Anisotropic Rabi model with a Kerr term: bounds on ⟨a†a⟩

A doublet (σz = ±1, σ₊ = σ₋† = |↑⟩⟨↓|) couples to an untruncated oscillator a. In units of a's quantum,
H = a†a + 0.25σz + 0.02a†²a² + 0.6(aσ₊ + a†σ₋) + 0.2(a†σ₊ + aσ₋).
Enclose ⟨a†a⟩ in the lowest of the states that H connects to |0,↓⟩ (no quanta).

Bounds are rounded outwards (lower ones down, upper ones up), and pivots are rounded down. Widths come from the printed numbers.

aσ₊ annihilates |0,↓⟩, and a†σ₊ and a†σ₋ alternately generate |0,↓⟩, |1,↑⟩, |2,↓⟩, |3,↑⟩, |4,↓⟩, …. In this chain d(n) = ⟨n|H|n⟩ and β(n) = ⟨n−1|H|n⟩², counting sites from 0.
|2j,↓⟩: d(2j) = 2j − 0.25 + 0.02(2j)(2j−1) = 0.08j² + 1.96j − 0.25, β(2j) = 0.36(2j).
|2j+1,↑⟩: d(2j+1) = (2j+1) + 0.25 + 0.02(2j+1)(2j) = 0.08j² + 2.04j + 1.25, β(2j+1) = 0.04(2j+1).
Thus d = −0.25, 1.25, 1.79, 3.37, 3.99, 5.65, 6.35, 8.09, … and β = 0, 0.04, 0.72, 0.12, 1.44, 0.2, 2.16, 0.28, ….

The lowest state is a trial state for H + εa†a, whose lowest level therefore obeys E(ε) ≤ E(0) + ε⟨a†a⟩. So E(0) is needed from above, and E(±ε) from below. The state ψ = (100, −17, 7, −1) has Σψ² = 10339 and Σdψ² = −2500 + 361.25 + 87.71 + 3.37 = −2047.67, and the links subtract 2(1700√0.04 + 119√0.72 + 7√0.12) ≥ 886.7, so ⟨H⟩ ≤ (−2047.67 − 886.7)/10339 ≤ −0.2838. Its own value of a†a, (289 + 98 + 3)/10339 ≈ 0.0377, is no bound.

For ε = 0.05, d(2j) = 0.08j² + 2.06j − 0.25 and d(2j+1) = 0.08j² + 2.14j + 1.3. For any weight q > 0, a link can lower the energy by at most qψ(n)² + (β/q)ψ(n−1)², by a completed square. So H ≥ diag R, with R(n) = d(n) − q(n) − β(n+1)/q(n+1) and q(0) = 0. The weights q(2j) = 2j and q(2j+1) = 2j+1 give
R(2j) = 0.08j² + 2.06j − 0.25 − 2j − 0.04 = 0.08j² + 0.06j − 0.29,
R(2j+1) = 0.08j² + 2.14j + 1.3 − (2j+1) − 0.36 = 0.08j² + 0.14j − 0.06.
Beyond site 3, R(n) ≥ R(4) = 0.15 ≥ x = −0.2823, so there the pivots of H − x, eliminated inwards by p(n) = d(n) − x − β(n+1)/p(n+1), are at least q(n). From q(4) = 4, rounding down:
p(3): 3.8023 − 1.44/4 → 3.4423
p(2): 2.1723 − 0.12/3.4423 → 2.1374
p(1): 1.5823 − 0.72/2.1374 → 1.2454
p(0): 0.0323 − 0.04/1.2454 → 0.0001
All are positive, so E(0.05) ≥ −0.2823.

For ε = −0.05, d(2j) = 0.08j² + 1.86j − 0.25 and d(2j+1) = 0.08j² + 1.94j + 1.2. The same q gives R(2j) = 0.08j² − 0.14j − 0.29 and R(2j+1) = 0.08j² − 0.06j − 0.16. Beyond site 3, R(n) ≥ R(4) = −0.25 ≥ x = −0.286, and from q(4) = 4:
p(3): 3.506 − 1.44/4 → 3.146
p(2): 1.976 − 0.12/3.146 → 1.9378
p(1): 1.486 − 0.72/1.9378 → 1.1144
p(0): 0.036 − 0.04/1.1144 → 0.0001
So E(−0.05) ≥ −0.286.

Hence ⟨a†a⟩ ≥ (−0.2823 + 0.2838)/0.05 = 0.03 and ⟨a†a⟩ ≤ (−0.2838 + 0.286)/0.05 = 0.044. With more digits in the energies, and ⟨a†a⟩ ≈ 0.0376 as the scale:
last site kept | ε | lower | upper | width/⟨a†a⟩
1 | ±0.1 | −0.06 | 1.74 | 48
1 | ±0.01 | −0.76 | 0.82 | 42
1 | ±0.001 | −7.9 | 7.9 | 420
3 | ±0.1 | 0.03 | 1.67 | 44
3 | ±0.01 | 0.0353 | 0.0398 | 0.12
3 | ±0.001 | 0.020 | 0.055 | 0.93
6 | ±0.1 | 0.033 | 0.044 | 0.29
6 | ±0.01 | 0.03707 | 0.03808 | 0.027
6 | ±0.001 | 0.03751 | 0.03762 | 0.0029

The curvature −E″(0) ≈ 0.10 adds about 0.10|ε| to the width at small ε, while errors in the energies are divided by |ε|. From the row with last site 6 and ε = ±0.001, 0.03751 ≤ ⟨a†a⟩ ≤ 0.03762.